Lehmann's bounds on three ³B₂ levels of He₂H₂⁴⁺ (R × 3R/2 rectangle, R = 1.5 bohr)

Two electrons move in the continuum around fixed nuclei: He(1), He(2), H(1) and H(2) go round a rectangle, whose side He(1)–He(2) is R and whose side He(2)–H(1) is 3R/2, where R = 1.5. In atomic units Ĥ = h₁ + h₂ + 1/r₁₂, with h = −∇²/2 − 2/r_He(1) − 2/r_He(2) − 1/r_H(1) − 1/r_H(2). Energies omit the nuclear repulsion, 1/1.5 + 4/1.5 + 2·2/2.25 + 2·2/2.704 ≈ 6.590. The point group is C2v, with He(1) at (0, −0.75, −0.75), He(2) at (0, 0.75, −0.75), H(1) at (0, 0.75, 1.50) and H(2) at (0, −0.75, 1.50). In the sector ³B₂ (transforming like y), the levels are E₀ ≤ E₁ ≤ …, with each multiplet counted once. Enclose the lowest few together.

Energy bounds are rounded outwards (lower ones and ρ down, upper ones up), and certified gaps are rounded up. Heights above E₀ and their percentages come from the printed bounds.

The states of h below −0.86 are counted by the eigenvalues above 1 of its Birman–Schwinger kernel. Expanding that in 2024 Sturmians, with a bound on the rest, shows that eigenvalue number 29 is at most 0.97, so there are only 28: 12×a₁ + 7×b₂ + 6×b₁ + 3×a₂. Gaussian orbitals |i⟩ approximate those, and 2×b₁ + 3×b₂ + 3×a₁ + a₂ more allow for correlation. Bounds on their residuals prove h ≥ Σ eᵢ|i⟩⟨i| − 0.86(1 − P), where P projects on all 37. These are the main ones used below, with their radius about the centre of charge, their mean inverse distance from each kind of centre (which shows where they sit) and their e:

orbital | √⟨r²⟩ | ⟨1/r_He(1)⟩ | ⟨1/r_H(1)⟩ | e
1a₁ | 1.19 | 1.37 | 0.43 | −4.485
1b₂ | 1.36 | 1.43 | 0.41 | −3.621
2a₁ | 1.66 | 0.54 | 0.95 | −2.959
2b₂ | 2.0 | 0.49 | 0.82 | −2.147
3a₁ | 2.1 | 0.62 | 0.53 | −2.090
3b₂ | 2.9 | 0.51 | 0.32 | −1.551
4b₂ | 2.7 | 0.47 | 0.51 | −1.312
5b₂ | 3.9 | 0.31 | 0.38 | −1.139

Without repulsion a configuration has its bare energy, the sum of its e. A state with an electron outside P is only known to lie above −4.485 − 0.86 = −5.345, a ceiling on every bound from these orbitals. Bazley's projection restores part of the repulsion: by Cauchy–Schwarz, 1/r₁₂ is at least the operator that is (Q r₁₂ Q)⁻¹ on a set Q of configurations and 0 elsewhere, so that replacement lowers every level.

Alone in Q, a configuration is lifted by 1/⟨r₁₂⟩, which is less than its true ⟨1/r₁₂⟩, while the others stay at their bare energies. The lowest few are:

sector | configuration | bare | ⟨r₁₂⟩ | bare + 1/⟨r₁₂⟩ | ⟨1/r₁₂⟩
³B₂ | 1a₁ 1b₂ | −4.485 − 3.621 = −8.106 | 1.734 | −7.53 | 0.649
³B₂ | 1a₁ 2b₂ | −4.485 − 2.147 = −6.632 | 2.498 | −6.23 | 0.456
³B₂ | 1b₂ 2a₁ | −3.621 − 2.959 = −6.580 | 2.313 | −6.15 | 0.491
³B₂ | 1a₁ 3b₂ | −4.485 − 1.551 = −6.036 | 2.736 | −5.67 | 0.435
³B₂ | 1a₁ 4b₂ | −4.485 − 1.312 = −5.797 | 2.754 | −5.43 | 0.440
³B₂ | 1b₂ 3a₁ | −3.621 − 2.090 = −5.711 | 2.210 | −5.26 | 0.555
³B₂ | 1a₁ 5b₂ | −4.485 − 1.139 = −5.624 | 4.043 | −5.38 | 0.294

That projection supplies a ρ ≤ Eₙ. Take the lowest n Ritz functions ψ of K correlated Gaussians, with upper bounds λ and residuals r = (Ĥ − λ)ψ. If their matrix of (Ĥ − x)(Ĥ − ρ) has k negative eigenvalues, then at least k levels lie between x and ρ, so Eₙ₋ₖ > x. That is Lehmann's bound. Even with half its kinetic energy, h is certified to stay above −7. So with T the electrons' kinetic energy and any s > 0, Ĥ + c ≥ (T + s)/2 for c = 14 + s/2. Dividing the product by Ĥ + c gives a weighted bound, in which (ρ + c)μ takes the place of ‖r‖² when x is near λ, for a certified μ ≥ 2⟨r|(T + s)⁻¹|r⟩. For comparison, "one by one" estimates the gap from applying that to single functions from the top down, each taking as its ρ the better of the result for the level above and Bazley's bound on it.

³B₂ has 15·10 (a₁⊗b₂) + 8·4 (b₁⊗a₂) = 182 configurations. With Q made from the lowest orbitals:

orbitals | size of Q | E₀ ≥ | E₁ ≥ | E₂ ≥ | E₃ ≥
2 | 1 | −7.530 | −6.632 | −6.580 | −6.036
3 | 2 | −7.529 | −6.632 | −6.147 | −6.036
6 | 6 | −7.526 | −6.233 | −6.129 | −6.036
9 | 10 | −7.513 | −6.232 | −6.125 | −6.036
13 | 26 | −7.509 | −6.227 | −6.118 | −5.664
28 | 102 | −7.502 | −6.220 | −6.113 | −5.654
32 | 133 | −7.490 | −6.216 | −6.109 | −5.650
37 | 182 | −7.482 | −6.212 | −6.104 | −5.640

Take n = 3, ρ = −5.64, s = 5 and c = 16.5. In brackets is each Ritz value's gap to its weighted lower bound, with both rounded outwards:

K | λ₀ | λ₁ | λ₂ | seconds
12 | −7.432 (0.375) | −6.146 (1.387) | −6.046 (1.362) | 0.8
24 | −7.461 (0.096) | −6.185 (0.434) | −6.078 (0.537) | 1.8
48 | −7.468 (0.020) | −6.197 (0.122) | −6.090 (0.135) | 4.3
96 | −7.4695 (0.0043) | −6.200 (0.022) | −6.093 (0.023) | 14
192 | −7.46980 (0.00055) | −6.2011 (0.0033) | −6.0936 (0.0038) | 49
384 | −7.469839 (0.000076) | −6.20122 (0.00046) | −6.09372 (0.00055) | 200

At K = 384, the certified gaps compare with the estimates from the matrix's diagonal alone:

level | ‖r‖²/(ρ − λ) | unweighted gap | μ(ρ + c)/(ρ − λ) | weighted gap | one by one
E₀ | 0.148/1.829839 ≈ 0.081 | 0.082 | 1.27×10⁻⁵·10.86/1.829839 ≈ 7.5×10⁻⁵ | 0.000076 | 0.00010
E₁ | 0.138/0.56122 ≈ 0.25 | 0.26 | 2.29×10⁻⁵·10.86/0.56122 ≈ 0.00044 | 0.00046 | 0.0022
E₂ | 0.164/0.45372 ≈ 0.36 | 0.35 | 2.25×10⁻⁵·10.86/0.45372 ≈ 0.00054 | 0.00055 | 0.00054

level | leading configurations (uncertified) | best enclosure | height above E₀
E₀ | 1a₁ 1b₂ 99% | [−7.469915, −7.469839] | —
E₁ | 1a₁ 2b₂ 88%, 1b₂ 2a₁ 10% | [−6.20168, −6.20122] | [1.268159, 1.268695] (±0.021%)
E₂ | 1b₂ 2a₁ 87%, 1a₁ 2b₂ 10% | [−6.09427, −6.09372] | [1.375569, 1.376195] (±0.023%)